Delsarte–Yudin bounds for 37 quaternionic lines on ℍP² with the frame potential (1 − r²)⁶

N = 37 lines in quaternionic 3-space act as classical particles. Unit vectors x and y have the distance r = √(1 − |⟨x,y⟩|²). The energy E sums (1 − r²)⁶ over all 666 pairs, and E₀ is its minimum.

Bounds are rounded outwards (lower ones down, upper ones up). Gaps come from the printed bounds.

With t = |⟨x,y⟩|², a pair has f(t) = t⁶. The zonal polynomials of ℍP² are P₁ = (3t − 1)/2, P₂ = (28t² − 21t + 3)/10, P₃ = (30t³ − 36t² + 12t − 1)/5, P₄ = (99t⁴ − 165t³ + 90t² − 18t + 1)/7, … By the addition theorem, each structure factor S_k = 1 + (2/37) Σ_pairs P_k(t) is a sum of squares. For h = Σ c_k P_k,
E = 684.5 c₀ − 18.5 h(1) + Σ_pairs (f − h) + 18.5 Σ_(k≥1) c_k S_k,
so E₀ ≥ 684.5 c₀ − 18.5 h(1) if h ≤ f and c₁, c₂, … ≥ 0.

Where should h touch f? The uniform moments are ⟨t^j⟩ = 1/3, 1/7, 1/14, 5/126, … If S₁ to S_m vanished, a particle's 36 partners would have Σ t^j = 37⟨t^j⟩ − 1 = 34/3, 30/7, 23/14, 59/126, … up to j = m. Rule m, the Gauss or Radau quadrature for these sums, puts w partners at each root t of a polynomial. As f's derivatives are nonnegative, its Hermite interpolant there is an h ≤ f. Each has c_k ≥ 0, and proves E₀ ≥ 18.5 Σ w f. The last column is the rule's own 1 + Σ w P_(m+1)(t), which no real configuration can make negative. All entries are calculated from the unrounded t and w.
m | polynomial | t (w) | f(t) | lower bound | S_(m+1)
1 | 54t − 17 | 0.315 (36) | 0.0009735 | 0.64 | −2.0
2 | t(119t − 45) | 0 (6.03), 0.378 (29.97) | 0, 0.002924 | 1.621 | −0.13
3 | 308t² − 126t + 3 | 0.025 (6.92), 0.384 (29.08) | 2.676×10⁻¹⁰, 0.003191 | 1.716 | 2.3
At m = 4, the rule has a root outside (0, 1). Rule 3 has S₅ = 0.49, S₆ = 0.98, S₇ = 1.0, S₈ = 1.1, S₉ = 0.90, and nothing negative up to k = 16, so by duality those degrees add nothing.

For an explicit h of degree 3, round the nodes to 0.03, 0.03, 0.38, 0.38 (doubled where h is tangent). Calculated unrounded and shown to 6 decimals (or to one digit where that would give 0), f's divided differences are
order 0: 7×10⁻¹⁰, 7×10⁻¹⁰, 0.003011, 0.003011
order 1: 1×10⁻⁷, 0.008603, 0.047541
order 2: 0.024579, 0.111253
order 3: 0.24764
h = 7×10⁻¹⁰ + (1×10⁻⁷)(t − 0.03) + 0.024579(t − 0.03)² + 0.24764(t − 0.03)²(t − 0.38)
= −0.000063 + 0.004394t − 0.084383t² + 0.24764t³
= 0.007036 + 0.043285 P₁ + 0.075995 P₂ + 0.041273 P₃.
Here f − h = (t − 0.03)²(t − 0.38)² f⁽⁴⁾(ξ)/24 ≥ 0, h(1) = 0.167589 and E₀ ≥ 1.71.

The best of 1000 numerical descents has, numerically, 6 kinds of site (12 + 12 + 4 + 4 + 3 + 2), with t from 3×10⁻⁷ to 0.491. Its verified energy gives 1.716 ≤ E₀ ≤ 1.854. Relative to the upper bound, the gap is 65% at degree 1, 13% at 2 and 7.4% at 3.

Of the remaining gap of 0.138, Σ (f − h) supplies 72.1% (all shares are uncertified, and from unrounded values). Here the trial's pairs are assigned to the relaxed optimum's nearest shell in t:
r | partners, relaxed | partners, trial | share of gap
0.785 | 29.1 | 29.08 | 60.1%
0.987 | 6.92 | 6.92 | 12.0%
The S_k supply 27.9%. Forbidding P_k at degree 3 adds the last column to the relative gap. A 0 means zero within the solvers' tolerance.
k | c_k | relaxed S_k | trial S_k | share of gap | loss
1 | 0.0440 | 0 | 3.4×10⁻⁵ | under 0.1% | 93%
2 | 0.0772 | 0 | 0.0012 | 1.3% | 58%
3 | 0.0417 | 0 | 0.047 | 26.6% | 5.2%

No slack term can exceed the gap, so a ground state has every r ≥ 0.48 (by interval bounds on the last f − h; the trial's least is 0.713) and S₁ ≤ 0.138/(18.5c₁) ≤ 0.17.